22 + 8 + 1 unequal charges on the sphere S³ with the logarithmic repulsion −ln r

31 classical particles lie on the unit sphere in ℝ⁴: 22 of kind A with charge q = 1, 8 of kind B with charge q = 4 and 1 of kind C with charge q = 6. A pair at chord distance r has the energy qq′ times −ln r. Enclose the lowest total energy E₀.

Bounds are rounded outwards (lower ones down, upper ones up). Unless stated otherwise, gaps come from the printed bounds, and shares of the gap are rounded so that they add up.

With t = x·y = 1 − r²/2, two unit charges have f(t) = −½ ln(2 − 2t). The zonal polynomials of S³ are P₁ = t, P₂ = (4t² − 1)/3, P₃ = 2t³ − t, P₄ = (16t⁴ − 12t² + 1)/5, … By the addition theorem, Σ_ij z_i z_j P_k(t_ij) ≥ 0 for any weights z.

First take z = q. Then any h = Σ c_k P_k ≤ f with c₁, c₂, … ≥ 0 gives E₀ ≥ [3600c₀ − 186h(1)]/2, as Σq = 60 and Σq² = 186. That is the Delsarte–Yudin problem for M = 600/31 ≈ 19.355 equal particles. If their low multipoles vanished, a particle's partners would have Σ t^j = M⟨t^j⟩ − 1, with the uniform average ⟨t^j⟩, that is −1, 3.8387, −1, 1.4194, −1, … The best h of degree m touches f at the nodes t of their Gauss or Radau rule, with weights w, and proves 93 Σ w f. The table uses the unrounded t and w.
m | t (w) | f(t) | lower bound
1 | −0.054 (18.35) | −0.3731 | −636.9
2 | −1 (3.44), 0.164 (14.92) | −0.6931, −0.2573 | −578.6
3 | −0.561 (8.17), 0.352 (10.18) | −0.5693, −0.1294 | −555.27
4 | −1 (0.93), −0.418 (8.59), 0.399 (8.83) | −0.6931, −0.5211, −0.09209 | −552.13

A single h touches f at the same t for all pairs, whatever their charges. Instead give pairs of the kinds a and b their own h_ab = c_ab + Σ G_k[a, b] P_k ≤ f. If the matrices G_k are positive semidefinite, each multipole term T_k = ½ Σ_ij q_i q_j G_k[a_i, a_j] P_k(t_ij) is nonnegative, and E is a constant plus Σ_pairs qq′(f − h_ab) + Σ T_k. A certificate of degree 3, checked in interval arithmetic, is
h_AA = −0.27486 + 0.6135 P₁ + 0.2578 P₂ + 0.1291 P₃
h_AB = −0.27608 + 0.5901 P₁ + 0.2294 P₂ + 0.0868 P₃
h_AC = −0.27919 + 0.5748 P₁ + 0.2093 P₂ + 0.0686 P₃
h_BB = −0.28082 + 0.5677 P₁ + 0.2042 P₂ + 0.0585 P₃
h_BC = −0.28513 + 0.5529 P₁ + 0.1863 P₂ + 0.0462 P₃
The lone C has no pair of its own, and G_k[C, C] = 0.5386, 0.17, 0.0365. The G_k pass an exact positivity test, with determinants 3.5×10⁻⁹, 5.5×10⁻¹⁰, 1.0×10⁻¹⁰. The constant is qq′c_ab for each pair, less ½q² Σ_k G_k[a, a] for each particle:
E₀ ≥ 231 × (−0.27486) + 704 × (−0.27608) + 132 × (−0.27919) + 448 × (−0.28082) + 192 × (−0.28513) − 11 × 1.0004 − 64 × 0.8304 − 18 × 0.7451 = −552.82018.

Semidefinite programs give the best certificates. The middle columns are the dual optimum's nearest shell with at least 0.05 partners, as t (partners), and are uncertified.
degree | A around A | A around B | A around C | B around B | B around C | lower bound | seconds
1 | 0.019 (21) | −0.033 (22) | −0.072 (22) | −0.089 (7) | −0.129 (8) | −636.2 | 0.1
2 | 0.278 (17.5) | 0.195 (17.86) | 0.134 (14.37) | 0.106 (5.58) | 0.039 (7.72) | −577.4 | 0.2
3 | 0.533 (12.11) | 0.394 (10.41) | 0.282 (14.3) | 0.253 (4.83) | 0.143 (4.91) | −552.80 | 0.2
5 | 0.7 (6.67) | 0.452 (9.75) | 0.373 (7.1) | 0.252 (4.09) | 0.166 (6.49) | −547.03 | 0.4
7 | 0.713 (7.08) | 0.497 (6.09) | 0.389 (3.8) | 0.282 (4.51) | 0.18 (7.37) | −546.140 | 0.6
12 | 0.715 (7.2) | 0.494 (5.77) | 0.397 (3.38) | 0.287 (4.56) | 0.183 (7.45) | −546.117 | 1.1
20 | 0.715 (7.21) | 0.494 (5.76) | 0.396 (3.4) | 0.287 (4.57) | 0.183 (7.44) | −546.117 | 1.9

The best of 800 numerical descents has its nearest pairs in these ranges (up to four in a row).
pairs | t (partners) | energy of all such pairs
A around A | 0.79 to −0.6 (19.55), −0.67 to −0.96 (1.45) | −44.6886
A around B | 0.59 to 0.3 (7.13), 0.21 to −0.99 (14.88) | −235.9204
A around C | 0.48 (2), 0.41 to 0.35 (7), −0.08 (1), −0.18 (1) | −46.1855
B around B | 0.32 to 0.21 (4.25), −0.29 (0.25), −0.37 to −0.38 (0.5), −0.45 to −0.49 (0.5) | −147.9907
B around C | 0.19 to 0.11 (5), −0.39 to −0.41 (2), −0.82 (1) | −70.9331
So −546.117 ≤ E₀ ≤ −545.718. Relative to the correlation energy (the 119.0 saved over random positions), the gap is 5.4% with a single h of degree 4, and with matrices 76% at degree 1, 27% at 2, 6.0% at 3, 1.1% at 5, 0.35% at 7, 0.34% at 12 and 0.34% at 20.

From unrounded values, the last gap comes from f − h on AB pairs (17%), T₈ (11%), T₃ (11%), f − h on AA pairs (10%) and other terms, each no larger (51% in all). In the degree-20 certificate, the top eigenvectors of G₁, G₂, …, times the charges, weight a C 5.49, 4.34, 2.62, 0.69, −0.87, −1.49 times as much as an A, against the charge ratio 6.